Orientation of HCdCl in 30 kV/cm and 100 GW/cm²

Treat HCdCl as a rigid linear rotor with B = 3.446 GHz. A static field of 30 kV/cm acts on its dipole of 2.44 D, and a nonresonant laser of 100 GW/cm², polarized along that field, acts on its polarizability anisotropy of 4.1 Å³ (B3LYP/def2-TZVPPD). The coupling is 0.5034 GHz per D·kV/cm and 0.3163 GHz per Å³·GW/cm². In units of B, rounded, with constants dropped and nuclear spin ignored,

H = J² − 10.7 cos θ − 37.6 cos²θ,

where θ is the angle between axis and field. The angular momentum J has projection M = 3 on the field. Bound the lowest energy E in this sector, and its ⟨cos θ⟩. All claims are about this model, not about experiment.

Bounds, including derived ones and the tabulated min U and max U, are rounded outwards (lower ones down, upper ones up). Slacks come from the printed numbers.

Put c = cos θ and write the state's θ dependence as (1 − c²)^(3/2)f(c). Then H takes f to −(1 − c²)f″ + 8cf′ + (12 − 10.7c − 37.6c²)f. Dropping the derivatives gives E ≥ −36.30, from c = 1. The field-free state f = 1 has ⟨c⟩ = 0 and ⟨c²⟩ = 1/9, so E ≤ 7.823.

For f = exp(∫W dc) the local energy is

U = 12 − 10.7c − 37.6c² + 8cW − (1 − c²)(W′ + W²),

and Barta's inequalities put E between its least and greatest values on [−1, 1]. The least is concave in W, so finding a good polynomial W is a convex problem.

W = 1.3 gives U = 10.31 − 0.3c − 35.91c², with minima −25.3 at c = −1 and −25.9 at c = 1.

W = 1.79 + 3.5c gives U ≈ 5.296 − 8.91c − 15.146c² + 12.53c³ + 12.25c⁴, with minima −1.22 at c = −1 and −1.27 at c = 0.64.

W = 2.647 + 3.297c − 1.415c² gives U ≈ 1.6964 − 4.1483c − 4.2996c² + 12.6348c³ + 1.377c⁴ − 9.3305c⁵ + 2.0022c⁶, with minima −0.069 at c = −0.82, −0.073 at c = 0.56 and −0.068 at c = 1.

In the table, Ritz's upper bound uses a polynomial f of one degree more than W. Degree 25 gives E ≤ 0.13834691, which is 7.68 below the field-free state's energy. Slack is the distance from min U up to that bound, relative to 7.68. The moments are those of the dual optimum, an uncertified distribution on the lowest points of U.

degree of W | min U | slack | max U | Ritz | ⟨c⟩ | ⟨c²⟩ | time
0 | −26 | 340% | 11 | 5.1 | 0.000 | 1.000 | 30 ms
1 | −1.3 | 19% | 6.5 | 2.2 | 0.569 | 0.435 | 50 ms
2 | −0.08 | 2.8% | 2.3 | 0.79 | 0.591 | 0.409 | 90 ms
3 | 0.124 | 0.19% | 11 | 0.29 | 0.597 | 0.404 | 100 ms
5 | 0.1366 | 0.023% | 31 | 0.1417 | 0.597 | 0.403 | 200 ms
7 | 0.13798 | 0.0048% | 1.5 | 0.138376 | 0.598 | 0.403 | 200 ms
10 | 0.138327 | 0.00026% | 2.3 | 0.13834691 | 0.598 | 0.403 | 500 ms

The state of degree 25 has ⟨c⟩ = 0.598 and ⟨c²⟩ = 0.403. Altogether 0.138327 ≤ E ≤ 0.13834691, or about 0.4767 GHz for HCdCl. Barta's lower bound is closer than Ritz's upper one at degree 1, 2, 3 and 5. The constant W = 10.7/8 would make U flat, and the bound exact, if the cos²θ coupling were W² ≈ 1.79 in place of 37.6.

E is concave in the coupling x = 10.7 of cos θ, with slope −⟨cos θ⟩. Lower bounds on either side (each from its own W), with the Ritz bound at x (rounded up), therefore enclose the slope. W of degree 0 gives E ≥ −26 at x = −19.3 and E ≥ −26 at 40.7, so (−26 − 1)/30 ≤ ⟨cos θ⟩ ≤ (1 + 26)/30, or −0.9 ≤ ⟨cos θ⟩ ≤ 0.9. W of degree 1 gives E ≥ 3.7 at x = 0.7 and E ≥ −7.2 at 20.7, so (3.7 − 0.2)/10 ≤ ⟨cos θ⟩ ≤ (0.2 + 7.2)/10, or 0.35 ≤ ⟨cos θ⟩ ≤ 0.74. W of degree 10 gives E ≥ 0.19813 at x = 10.6 and E ≥ 0.07845 at 10.8, so (0.19813 − 0.13835)/0.1 ≤ ⟨cos θ⟩ ≤ (0.13835 − 0.07845)/0.1, or 0.5978 ≤ ⟨cos θ⟩ ≤ 0.5990. The mean dipole of HCdCl along the field is between 1.4586 and 1.4616 D.

Gaps and ratios use the printed bounds unless stated. Intermediate decimals and uncertified values are each rounded from full precision. The final lower bound is the table's at degree 10.